Weighted clusters for the SU(3) Heisenberg model on a 1/6-depleted honeycomb lattice, J = (1, 1, 1, 0.5)

SU(3) spins, each with three colours, sit on an infinite honeycomb lattice with 1/6 of its sites removed. Its 2D cell has ten sites (A1 to A4, B1, B2, C1 to C4), and A3(1,0) is A3 shifted by (1,0) cells. Each cell's twelve bonds form four symmetry classes:
class 1, J₁ = 1: A1–B1, A2–B1, A3–B2, A4–B2 (making three-site paths)
class 2, J₂ = 1: C1–C2, C3–C4 (making dimers)
class 3, J₃ = 1: A1–A3(1,0), A2–A4(1,1) (making dimers)
class 4, J₄ = 0.5: A1–C1, A2–C3, A3–C2, A4–C4(0,−1) (making dimers)
H = Σ J Pᵢⱼ counts each bond once. Pᵢⱼ swaps two sites' colours. Bound the ground-state energy per site, e.

Bounds are rounded outwards (lower ones down, upper ones up). Unless stated otherwise, gaps and percentages come from the printed numbers.

Let p₁, p₂, p₃, p₄ be the means of ⟨P⟩ over each class. Then e = 0.4 p₁ + 0.2 p₂ + 0.2 p₃ + 0.2 p₄. The contents of Young diagrams with at most three rows show p₁ ≥ −1 on a bond, p₂ ≥ −1 on a bond and p₁ + p₃ + p₄ ≥ −2 on a three-arm star (A1, B1, C1, A3(1,0)). Multiplying by 0.2, 0.2 and 0.2 and summing gives e ≥ −0.8000.

Any state bounds e from above. These repeat a unit along the given cell vectors, perhaps with commuting or disjoint gates on top, so that interval arithmetic can evaluate them on the infinite lattice.
optimized unit | repeated by | e ≤
ten unentangled spins | (1,0) (0,1) | 10⁻⁶
two 10-site clusters | (2,0) (0,1) | −0.5476
two 10-site clusters joined by two 3-site gates | (2,0) (0,1) | −0.5801

For Anderson's cluster bound, spread one cell's total couplings, 4 for p₁, 2 for p₂, 2 for p₃ and 2 for p₄, over the matching terms in a cluster, to make an operator W. Averaged over its symmetry copies, ⟨W⟩ = 10e in the ground state, so e ≥ λ/10 for its lowest eigenvalue λ. The weights can be tuned, and other terms added with weights that cancel over equivalent places, since neither changes that average. These are four of 28 clusters tried with tuned weights, each the best trade-off of bound and simplicity in its size range, except III, picked as a weaker contrast:
I, A1 with its three neighbours and three further sites: A1, B1, A3(1,0), C1, A2, B2(1,0), C2
II, A1 with its three neighbours and five further sites: A1, B1, A3(1,0), C1, A2, C2(1,0), B2(1,0), C2, C1(1,0)
III, B1 with its two neighbours and six further sites: B1, A1, A2, A3(1,0), A4(1,1), C1, C3, C2, C4
IV, A1 with its three neighbours and seven further sites: A1, B1, A3(1,0), C1, A2, C2(1,0), B2(1,0), C2, C1(1,0), C3, A4(1,0)

The table has certified lower bounds on e, with the number of free weights in brackets. The gap is from a row's best bound to the best trial state's energy, relative to 0.9134, that state's depth below the infinite-temperature energy 1/3.
cluster | sites | bonds by class | equal weights | tuned weights | added pair terms | added three-site terms | gap | seconds
I | 7 | 3+1+1+1 | −0.7093 | −0.6715 (2) | −0.6644 (3) | −0.6632 (5) | 9.1% | 0.4
II | 9 | 3+2+1+2 | −0.6732 | −0.6574 (4) | −0.6528 (13) | −0.6522 (41) | 7.9% | 2
III | 9 | 2+2+2+2 | −0.6721 | none free | none free | none free | 10% | 0.1
IV | 11 | 4+2+1+3 | −0.7128 | −0.6508 (6) | −0.6487 (24) | not run | 7.5% | 10
On IV, tuned weights close 47% of the gap from −0.7128 and added pair terms 1.6%. The 7 sites of I beat the 9 of III by 0.0089.

Number the sites of IV from 1 to 11. Each row's terms share its weight evenly.
for | terms | equal weight | mean in a ground state of that W | tuned weight
p₁ | 1–2 | 1 | −0.335 | 1.6
p₁ | 2–5 | 1 | −0.864 | 0.42
p₁ | 3–7 | 1 | −0.533 | 1.58
p₁ | 7–11 | 1 | −0.922 | 0.4
p₂ | 4–8 | 1 | −0.971 | 0.99
p₂ | 6–9 | 1 | −0.967 | 1.01
p₃ | 1–3 | 2 | −0.772 | 2
p₄ | 1–4 | 2/3 | −0.396 | 0.98
p₄ | 3–6 | 2/3 | −0.136 | 1
p₄ | 5–10 | 2/3 | −0.954 | 0.02
Equal weights let p₁ be −0.922 on 7–11 but −0.335 on the equivalent 1–2. Tuning gives these two terms the weights 0.40 and 1.6, and both means become −0.742 in a mixture of the tuned W's lowest states. For the Young diagrams [4,4,3], [5,3,3], [5,4,2], [6,3,2], [5,5,1], W's lowest levels are −6.5078, −6.5025, −6.4619, −6.1321, −6.0727, and no other sector goes below the least of them. With these rounded weights, interval Cholesky factorization proves W ≥ −6.5079, so e ≥ −0.6508.

That optimum still tells apart operators that the lattice makes equivalent. Added terms equalize the sets (a) and (b) in turn, each the best of up to four tried, using four of the 18 further free weights.
set | added terms | mean just before its turn | weight
(a) | P on 2–4 | 0.242 | 0.09
(a) | P on 2–10 | 0.068 | −0.19
(a) | P on 6–7 | 0.243 | 0.1
(b) | P on 1–10 | 0.524 | −0.24
(b) | P on 4–5 | 0.626 | 0.13
(b) | P on 6–11 | 0.628 | 0.11
The ten earlier weights are now 1.54, 0.43, 1.56, 0.47, 1.03, 0.97, 2, 1.03, 0.94, 0.03. With this rounding, W ≥ −6.4900, so e ≥ −0.6490, a gain of 0.0018. With unrounded weights, the two steps bring 34% and 66% of the gain. The table's −0.6487 comes from a separate certificate, with all 24 free weights tuned to seven decimals.

The best lower bound is the table's entry for IV with added pair terms, whose certificate isn't printed. So −0.6487 ≤ e ≤ −0.5801, which is 0.5801 to 0.6487 below the unentangled state's 0. Diagonalizing 10 sites with periods (1,0) (0,1) gives an uncertified −0.6241.
uncertified mean | optimum of cluster IV | best trial state | difference × coefficient in e
p₁ | −0.7435 | −0.7026 | 0.0164
p₂ | −0.9386 | −0.9787 | −0.0080
p₃ | −0.5358 | −0.5160 | 0.0040
p₄ | −0.2819 | −0.0009 | 0.0562
The last column adds up to 0.0686, which is cluster IV's gap.

Retuning cluster II, without added terms, at other values of J₃ gives these bounds, beside its uncertified means:
J₃ | e ≥ | p₁ | p₂ | p₃ | p₄
0.25 | −0.6172 | −0.83 | −0.90 | 0.03 | −0.54
0.5 | −0.6212 | −0.82 | −0.91 | −0.18 | −0.47
0.75 | −0.6350 | −0.80 | −0.92 | −0.36 | −0.39
1.25 | −0.6875 | −0.73 | −0.95 | −0.67 | −0.19
1.5 | −0.7233 | −0.70 | −0.96 | −0.76 | −0.11
2 | −0.8051 | −0.65 | −0.97 | −0.86 | −0.02
Used as a trial state at another J₃, the original ground state has energy e + (0.2 p₃)(J₃ − 1), which can't be below that row's bound. Since e ≤ −0.5801, J₃ = 0.25 gives p₃ ≤ (−0.6172 + 0.5801)/(−0.15) ≤ 0.248.